Onsager's bound for 90 line charges in a round harmonic trap

90 classical line charges (or point vortices) move in a plane: 40 of kind A (charge q = 1, stiffness s = 1), 30 of kind B (charge q = 1, stiffness s = 2) and 20 of kind C (charge q = 2, stiffness s = 8). A pair at distance r has the energy −qq′ ln r, and the trap gives each particle qsρ²/2, where ρ is its distance from the centre. Enclose the lowest energy E₀.

Bounds are rounded outwards (lower ones down, upper ones up). Percentage gaps come from the printed bounds, and shares of the gap are rounded so that they add up.

Onsager's idea is to smear each charge over a disc of radius a. By Newton's theorem that can only lower the repulsions, and it adds the self-energy q²(1/8 − ½ ln a). The result is a charged fluid, whose energy is convex in its density, so it can't lie below the fluid's equilibrium.

The fluid. A layer that encloses the charge y balances at ρ² = y/s, and adds (y/2)(1 − ln(y/s)) per unit charge, whose integral is y²(3/8 − ¼ ln(y/s)). Stiffer kinds lie inside, with empty gaps between them.
kind | y | ρ | energy
C | 0 to 40 | 0 to 2.236 | −43.775
B | 40 to 70 | 4.472 to 5.916 | −1919.508
A | 70 to 110 | 8.367 to 10.488 | −6314.546
The total is −8277.829.

Smearing also raises a particle's trap energy by (1/4)qsa². The two costs are least at a² = q/s, when the disc has the fluid's density, and then total q²(3/8 − ½ ln a). The table uses the unrounded a.
kind | a | cost each | cost in all
A | 1 | 0.375 | 15.000
B | 0.7071 | 0.54829 | 16.449
C | 0.5 | 2.88629 | 57.726
Subtracting 89.175 gives E₀ ≥ −8367.01.

The best of 300 numerical descents gives −8367.01 ≤ E₀ ≤ −8365.07. Its particles lie at these ρ:
kind | fluid | crystal | 2a | median distance to the nearest particle of any kind
A | 8.37–10.49 | 20 at 9.17, 20 at 9.74 | 2.00 | 1.59
B | 4.47–5.92 | 15 at 5.11, 15 at 5.33 | 1.41 | 1.11
C | 0.00–2.24 | 1 at 0.001, 6 at 0.94, 13 at 1.76–1.84 | 1.00 | 0.86

Overlapping discs account for 20.6% of the gap (uncertified, from unrounded values): 40 AA pairs within 2.00, the closest at 1.59 (9.3%); 30 BB pairs within 1.41, the closest at 1.11 (7.9%) and 36 CC pairs within 1.00, the closest at 0.84 (3.4%). The rest is the smeared crystal's energy above the fluid's. Relative to Σq² = 150, the gap is 1.3%. Other shapes, each at its best size, do no better:
smearing | lower bound | gap
hollow rings | −8374.25 | 6.1%
Gaussian clouds | −8369.91 | 3.2%
discs of one radius, 0.598 | −8372.70 | 5.1%